Free energy of a spin-3/2 Heisenberg cluster of six sites

Quantum spins a, b, c, d, e, f of size 3/2 have H = ΣJ S·S′ = 2 (a·b + a·d + a·f + d·e + e·f) + b·c + c·d + c·e + c·f. With ħ and Boltzmann's constant 1, bound F = −T ln Z at T = 5.

Bounds are rounded outwards (lower ones down, upper ones up), and the gaps between them come from the printed numbers.

There are 4⁶ = 4096 states. With X = S(S + 1) = 15/4, the means mₙ of Hⁿ over them are m₁ = 0, m₂ = ΣJ²XX′/3 = (5×4×(15/4)² + 4×(15/4)²)/3 = 225/2 and, with two triangles, cde and cef, m₃ = (2/3)ΣΠ(JX) − ΣJ³XX′/6 = (2/3)(2×3375/32) − (2475/4)/6 = 75/2. Exact integer traces give the next ones as 1255515/32, 1670325/32, 1377985515/64, 13667974635/256.

Adding angular momenta, 2 a·(b + d + f) ≥ −33/2, c·(b + d + e + f) ≥ −21/2 and 2 e·(d + f) ≥ −12, so H ≥ −39. Parallel spins give the ceiling 63/2.

Z/4096 is the mean over the spectrum of φ(x) = exp(−(1/5)x), whose derivatives alternate in sign. A Gauss, Radau or Lobatto rule replaces the spectrum by a few weighted nodes with the same first K moments. It fixes none, one or both of those two ends as nodes, and the others are the roots of an orthogonal polynomial. By Hermite's remainder it overestimates Z if it has a node at −39, and otherwise underestimates it.
K = 2: Radau gives (25/363) φ(−39) + (338/363) φ(75/26) ≈ 168.1 + 0.5, so F ≥ −67.227.
   Radau gives (441/491) φ(−25/7) + (50/491) φ(63/2) ≈ 1.8347 + 0.0002, so F ≤ −44.623.
K = 3: Lobatto gives 0.0325284 φ(−39) + 0.9045 φ(−0.7897) + 0.06295 φ(63/2) ≈ 79.389 + 1.059 + 0.0001, so F ≥ −63.527.
   Gauss, from the roots of 6x² − 2x − 675, gives 0.5079 φ((1 − √4051)/6) + 0.4921 φ((1 + √4051)/6) ≈ 4.099 + 0.057, so F ≤ −48.711.
K = 4: Radau, from the roots of 227440x² − 1549346x − 21336425, gives 0.01104 φ(−39) + 0.6376 φ(−6.861) + 0.3514 φ(13.67) ≈ 26.944 + 2.515 + 0.023, so F ≥ −58.508.
   Radau, from the roots of 139080x² + 1143801x − 11395925, gives 0.32694 φ(−14.054) + 0.6469 φ(5.830) + 0.02614 φ(63/2) ≈ 5.435 + 0.202 + 5×10⁻⁵, so F ≤ −50.235.
K = 5: Lobatto, from the roots of x² + 2.270x − 86.64, gives 0.0054987 φ(−39) + 0.44905 φ(−10.512) + 0.5266 φ(8.242) + 0.01889 φ(63/2) ≈ 13.420 + 3.676 + 0.101 + 3×10⁻⁵, so F ≥ −55.813.
   Gauss, from the roots of x³ − 1.313728x² − 348.3163x + 110.2944, gives 0.1715998 φ(−18.17966) + 0.6769 φ(0.3164) + 0.1515 φ(19.18) ≈ 6.5100 + 0.6354 + 0.0033, so F ≤ −51.423.
K = 6: Radau, from the roots of x³ − 10.07821x² − 288.6116x + 932.5013, gives 0.00262245 φ(−39) + 0.2724152 φ(−14.42034) + 0.6249 φ(3.009) + 0.1001 φ(21.49) ≈ 6.4004 + 4.8727 + 0.3423 + 0.0014, so F ≥ −53.852.
   Radau, from the roots of x³ + 12.056x² − 238.36x − 985.18, gives 0.09823 φ(−21.13) + 0.5873 φ(−3.661) + 0.3027 φ(12.74) + 0.01177 φ(63/2) ≈ 6.723 + 1.221 + 0.024 + 2×10⁻⁵, so F ≤ −51.966.

Twenty traces took 15 s. Gaps are relative to −T ln 4096 − F, which is 10.8 at the last row's midpoint, and some odd K are skipped.
K | F ≥ | F ≤ | gap
6 | −53.852 | −51.966 | 17%
7 | −52.969 | −52.242 | 6.7%
8 | −52.622 | −52.367 | 2.4%
9 | −52.486 | −52.409 | 0.71%
10 | −52.450 | −52.426 | 0.22%
12 | −52.4341 | −52.4326 | 0.014%
14 | −52.433046 | −52.432976 | 0.00065%
16 | −52.4329962 | −52.4329937 | 2.3×10⁻⁵%
For the lower bound at K = 6, the bond-by-bond floor −105/2 gives −56.761, and the floor −34.06 from a certified diagonalization gives −53.225.

The susceptibility has χT = tr M²e^(−H/T)/Z, with M = ΣSᶻ. The same rules bound that trace, on the spectrum weighted by M², and it is divided by the opposite bound on Z. The mean of M² over all states is ΣX/3 = 15/2, that of M²H is (2/9)ΣJXX′ = 175/4, and higher powers of H give 1150, 134165/8, 31362375/64, 1272556795/128. With K = 12:
T | F ≥ | F ≤ | χT ≥ | χT ≤
20 | −169.158 | −169.157 | 5.657 | 5.658
10 | −88.764 | −88.763 | 4.357 | 4.358
5 | −52.435 | −52.432 | 2.757 | 2.760
5/2 | −39.39 | −39.07 | 1.22 | 1.70
5/4 | −37.91 | −34.64 | 0.03 | 21.46